Weighted cluster bounds for the periodic Anderson model on the square lattice with flux π at n = 2

Spin-½ electrons move on an infinite two-dimensional lattice with sites A and B in each cell. Each site i also has a second orbital, labelled i′. Each cell's bonds, with the far end's cell offset in brackets, are of two types:
  α: A–B, B–A(1,0), with t = 1
  β: A–A(0,1), with t = 1; B–B(0,1), with t = −1
Each site has four bonds.

  H = −Σ_bonds t T_ij + Σ_sites [U₂ d_i′ − v T_ii′],

with T_ij = Σ_σ (c†_iσ c_jσ + h.c.), n_i = n_i↑ + n_i↓ and d_i = n_i↑ n_i↓. Here U₂ = 2 and v = 1.5. There are n = 2 electrons per site, or 4 per cell, and e is the ground-state energy per site. How well do clusters of 2 to 4 sites, and stars, bound e from below?

Bounds are rounded outwards (lower ones down, upper ones up), and levels are rounded down unless marked “about”. Unless stated otherwise, gaps and percentages come from the printed numbers.

Single bonds. Sharing each site's terms equally among its bonds writes H − μ Σ (n_i + n_i′), with μ = 1, as a sum of two-site operators h.
  α, 2 per cell: h = −T_12 − 0.375(T_11′ + T_22′) + 0.5(d_1′ + d_2′) − 0.25(n_1 + n_1′ + n_2 + n_2′). With N = 0 to 8 electrons the lowest levels are 0, −1.375, −2.7480, −3.1066, −3.3374, −3.1957, −2.8924, −1.5 − 0.125√13 ≥ −1.9507 and −1.
  β, 2 per cell: the same h as α.
A cell has ⟨Σ (n_i + n_i′)⟩ = 4, so e ≥ [2 × (−3.3374) + 2 × (−3.3374) + 1 × 4]/2 = −4.6748.

Stars. Give each site its own terms, with μ = 0.5, and half of each of its bonds. Its neighbours then enter through a single orbital 2, with hopping ½√(Σt²).
  Σt² = 4 × 1², so h = −T_12 − 1.5 T_11′ + 2 d_1′ − 0.5(n_1 + n_1′), with lowest levels 0, −2.2398, −4.2893, −4.2954, −4.1411, −2.4043 and 0 for N = 0 to 6.
So e ≥ [2 × (−4.2954) + 0.5 × 4]/2 = −3.2954.

Upper bounds come from trial states. Uncorrelated sites, filled at random so as to minimize just the on-site terms, have energy about −2.6586. A Hartree–Fock state with no appreciable local spins and about equal densities on all sites gives e ≤ −3.1785. Separate strips holding 3/4 of the bonds, in matrix-product states of bond dimension 50, give e ≤ −3.0922. A gap is the distance from a lower bound to −3.1785, relative to the energy −2.6586 + 3.1785 = 0.5199 gained over the uncorrelated sites.

Anderson's clusters. Averaging a ground state over the lattice's symmetries keeps its energy and gives equivalent terms equal means. All sites are equivalent. Symmetries may change signs of c, so within a type a hopping on a bond of opposite t counts with a minus sign. So if a cluster operator h has the same total coefficient, for each type of term, as one cell of H − μ Σ (n_i + n_i′), then 2e − 4μ = ⟨h⟩, which is at least the lowest level λ of h over all sectors of particle number and Sᶻ. Each bound has its own best μ, and a cluster's means refer to a mixture of the lowest states of h with the right density. The table gives the lower bound on e when each total is shared equally, and when the shares are optimized. Sites are named by position, so B10 is site B of cell (1,0).
row | sites | shape | bonds | largest sector | equal weights | optimized | gap | seconds
(a) | A00 B00 A01 | path | 1α 1β | 400 | −4.1186 | −3.8515 | 129% | 0.5
(b) | A00 B00 A01 B01 | 4-ring | 2α 2β | 4900 | −3.7601 | −3.7601 | 112% | 6
(c) | A00 B00 B01 A10 | star | 2α 1β | 4900 | −4.0339 | −3.5703 | 75% | 19
At equal size, optimized (c) beats (b) despite having fewer bonds. No row reaches the star bound.

Number the sites as listed, from 1. Row (a) has bonds α 12, β 13. In its certificate, at μ = 0.57, h is the sum over rows of the coefficient times the average of the operators.
operators | equal share | mean at equal shares (uncertified) | optimized coefficient, rounded
T_ii′, total −3:
  T_11′ | 1/3 | 1.03 | −2.86
  T_22′ | 1/3 | 1.47 | −0.07
  T_33′ | 1/3 | 1.47 | −0.07
d_i′, total 4:
  d_1′ | 1/3 | 0.10 | 3.77
  d_2′ | 1/3 | 0.12 | 0.12
  d_3′ | 1/3 | 0.12 | 0.11
n_i, total −1.14:
  n_1 | 1/3 | 1.05 | −1
  n_2 | 1/3 | 1.15 | −0.07
  n_3 | 1/3 | 1.15 | −0.07
n_i′, total −1.14:
  n_1′ | 1/3 | 0.92 | −1.02
  n_2′ | 1/3 | 0.86 | −0.06
  n_3′ | 1/3 | 0.86 | −0.06
The terms that leave no choice add −2 T_12 − 2 T_13.
With 0, 1, 2, … electrons the lowest levels are about 0.00, −4.83, −9.44, −9.67, −9.80, −9.93, −9.983, −9.962, −9.89, −9.81, −9.20, −5.31, −0.56. The proved minimum gives e ≥ [−9.9829 + 0.57 × 4]/2 ≥ −3.8515. Equal weights let ⟨T_33′⟩ exceed ⟨T_11′⟩ by 0.44, and the optimum brings both to about 1.27.

Reweighting (a) gains 0.2671, or 28% of its gap at equal weights. By the unrounded bounds of separate runs, reweighting only T_ii′ gives 66% of that gain, only n_i with n_i′ gives 2% and only d_i′ gives under 1%. Reweighting all but T_ii′ gives 6%, all but n_i with n_i′ gives 77% and all but d_i′ gives 78%.

The gap 0.6730 of (a) splits among the terms of H by the difference of their uncertified means (each T as on the first bond of its type):
term | coefficient per site | mean in the bound | in the best trial state | part of the gap
T_ii′ | −1.5 | 1.2662 | 1.6685 | −0.6035
T_ij on α bonds | −1 | 1.0625 | 0.5109 | 0.5516
T_ij on β bonds | −1 | 1.0625 | 0.5108 | 0.5517
d_i′ | 2 | 0.0864 | 0.1730 | 0.1732

Result: −3.2954 ≤ e ≤ −3.1785, a gap of 22%. The lower bound comes from the stars, as worked above.